A moment bootstrap for the attractive Hubbard model on the strained honeycomb lattice at n = 5/6

Spin-½ electrons move on an infinite two-dimensional lattice with sites A and B in each cell. Each cell's bonds, with the far end's cell offset in brackets, are of two types:
  α (zigzag chains): B–A(1,0), B–A(0,1), with t = 1
  β (between chains): A–B, with t = 1.5
Each site has three bonds.

  H = −Σ_bonds t T_ij + Σ_sites U d_i,

with T_ij = Σ_σ (c†_iσ c_jσ + h.c.), n_i = n_i↑ + n_i↓ and d_i = n_i↑ n_i↓. Here U = −4. There are n = 5/6 electrons per site, or 5/3 per cell, and e is the ground-state energy per site. Which families of operators raise the lower bound on e most?

Bounds on e are rounded outwards (lower ones down, upper ones up). Gaps and percentages come from the rounded bounds.

For any operators O_a, the matrix ⟨O_a† O_b⟩ is positive semidefinite. The expectation values (moments) of a ground state averaged over the symmetries of H obey this. So the least energy of all symmetric moments that do, and that have the given density, is a lower bound, which a sum of squares certifies. Sites are named by position, so B10 is site B of cell (1,0). The equation of motion
  [c↑(A11), H] = −[c↑(B01) + c↑(B10)] − 4 n↓(A11) c↑(A11) − 1.5 c↑(B11)
suggests which O to try.

Positive density matrices on single bonds, kept throughout, give e ≥ −3.8668. At that optimum the amplitudes g = ⟨c†_i↑ c_j↑⟩ around a site have Σg² = 3 × 0.401² ≈ 0.482, above Pauli's limit ⟨n↑⟩(1 − ⟨n↑⟩) = 0.417 × 0.583 ≈ 0.243. Operators are taken from windows: those of radius 0 to 2, counted in bonds, around the sites B00 A01 hold 2, 6 and 14 sites. Taking as O every c_i and c†_i in the largest window gives −3.2861. That optimum has Σg² = 3 × 0.257² ≈ 0.198. The site is empty, spin up, spin down or doubly occupied with probabilities 0.539, 0.0445, 0.0445 and 0.372, for which Cauchy–Schwarz allows 0.0445(√0.539 + √0.372)² ≈ 0.080, so no state has these moments. Adding b_iσ = (2n_i,−σ − 1)c_iσ gives −2.8099. With windows of radius 0, 1 and 2 this bound is −3.8668, −2.8823 and −2.8099.

Upper bounds come from trial states. Uncorrelated sites, filled at random so as to minimize just the on-site terms, have energy −5/3. A BCS state (on-site pair amplitudes up to 0.29) gives e ≤ −2.5550. Separate strips holding 8/9 of the bonds, in matrix-product states of bond dimension 120, give e ≤ −2.6010. A gap is the distance from a lower bound to −2.6010, relative to the energy −5/3 + 2.6010 ≈ 0.9343 gained over the uncorrelated sites.

Each round now tries every remaining family and keeps the best. One-site operators fill the window of radius 2, and the others that of radius 1, which has 5 bonds. Here a pair i, j is a bond; a triple i, j, k is any three connected sites; l is two bonds from i; ñ_i = n_i − 1; S is the spin. Adjoints and all spin components are included. The 3-site ρ is the density matrix of the sites A00 B00 A01 and B00 A01 A10. A ground state also has ⟨[H, O]⟩ = 0, which is tried for number-conserving O of low degree whose equation needs no new moments. Each entry is the rise of the rounded lower bound, in percent of the distance 0.2089 from −2.8099 to the upper bound, and 0 stands for anything under 0.05.
family | new moments at first | round 1 | round 2 | round 3 | round 4 | round 5 | round 6
{n_i, n_i², S_i, c†_i c_j} | 135 | 0 | 0 | 0 | 0 | 0 | 0
{c_i c_i, c_i c_j} | 42 | 0 | 0 | 0.2 | 0 | 0 | 0
ñ_i c_j | 78 | 8.9 | kept | kept | kept | kept | kept
S_i c_j | 88 | 7.4 | 4.2 | 3.9 | kept | kept | kept
c†_i c_j c_j | 77 | 1.4 | 5.6 | kept | kept | kept | kept
ñ_i ñ_j | 7 | 0 | 0 | 0 | 0 | 0 | 0
{c†_i b_j, b†_i b_j} | 110 | 0 | 0 | 0 | 0 | 0 | 0
c†_i c_j c_k | 426 | 0.7 | 1.8 | 2.7 | 4.2 | kept | kept
c_i c_j c_k | 67 | 0 | 0 | 0 | 0 | 0 | 0
c_i c_l | 20 | 0 | 0 | 0 | 0 | 0 | 0
ñ_i c_l | 115 | 0 | 1.5 | 1.1 | 0.7 | 1.1 | 1.0
S_i c_l | 137 | 0 | 0.7 | 1.7 | 2.6 | 1.2 | kept
3-site ρ | 121 | 0 | 0.2 | 0.4 | 0.8 | 0 | 0
⟨[H, O]⟩ = 0 | 0 | 0 | 0 | 0.1 | 1.5 | 1.1 | 1.1
Once ñ_i c_j is in, the gain from c†_i c_j c_j grows from 1.4% to 5.6%.

In the ladder each row adds to those above it. The last columns are some uncertified means at one optimum. Sums and limits use their unrounded values.
added | moments | largest matrix | seconds for this solve alone | lower bound | gap | d_i | T_ij on α | T_ij on β | S_i·S_j on α | S_i·S_j on β | Σg² | its Cauchy–Schwarz limit
bonds only | 18 | 4 | <0.1 | −3.8668 | 135% | 0.265 | 1.603 | 1.603 | −0.227 | −0.227 | 0.482 | 0.208
c_i | 35 | 14 | <0.1 | −3.2861 | 73% | 0.372 | 1.026 | 1.026 | −0.066 | −0.066 | 0.198 | 0.080
b_i | 73 | 28 | <0.1 | −2.8099 | 22% | 0.293 | 0.753 | 1.183 | −0.070 | −0.119 | 0.158 | 0.184
ñ_i c_j | 151 | 38 | <0.1 | −2.7913 | 20% | 0.287 | 0.763 | 1.176 | −0.073 | −0.124 | 0.159 | 0.190
c†_i c_j c_j | 246 | 48 | 0.1 | −2.7795 | 19% | 0.281 | 0.758 | 1.197 | −0.058 | −0.112 | 0.161 | 0.195
S_i c_j | 367 | 58 | 0.2 | −2.7713 | 18% | 0.279 | 0.772 | 1.179 | −0.039 | −0.093 | 0.161 | 0.197
c†_i c_j c_k | 889 | 94 | 2 | −2.7626 | 17% | 0.277 | 0.766 | 1.186 | −0.041 | −0.096 | 0.161 | 0.199
S_i c_l | 1134 | 106 | 3 | −2.7600 | 17% | 0.277 | 0.764 | 1.185 | −0.040 | −0.096 | 0.161 | 0.199
⟨[H, O]⟩ = 0 | 1134 | 106 | 3 | −2.7576 | 17% | 0.271 | 0.778 | 1.192 | −0.043 | −0.098 | 0.165 | 0.203
all the others at once | 1726 | 118 | 5 | −2.7558 | 17% | 0.271 | 0.776 | 1.195 | −0.043 | −0.098 | 0.165 | 0.204
A spin with three neighbours has Σ_j S_i·S_j ≥ −1.25. In the row 'c_i', a site holds a spin with probability 0.089, which allows −0.111, yet the sum is −0.199. The later rows respect this to 0.01.

From the bound −2.7576 after round 6, leaving out c_i costs 0.0809; b_i costs 0.0209; ñ_i c_j costs 0.0119; S_i c_j costs 0.0108; c†_i c_j c_j costs 0.0083; c†_i c_j c_k costs 0.0056; S_i c_l costs 0.0027; ⟨[H, O]⟩ = 0 costs 0.0024.

The gap 0.1548 of the best bound splits among the terms of H by the difference of their uncertified means:
term | coefficient per site | mean in the bound | in the best trial state | part of the gap
d_i | −4 | 0.2709 | 0.2824 | −0.046
T_ij on α bonds | −1 | 0.7760 | 0.5559 | 0.220
T_ij on β bonds | −0.75 | 1.1951 | 1.2209 | −0.019

Result: −2.7558 ≤ e ≤ −2.6010, a gap of 17%. The best mean-field energy found, −2.5550, is too high by 0.0460 to 0.2008.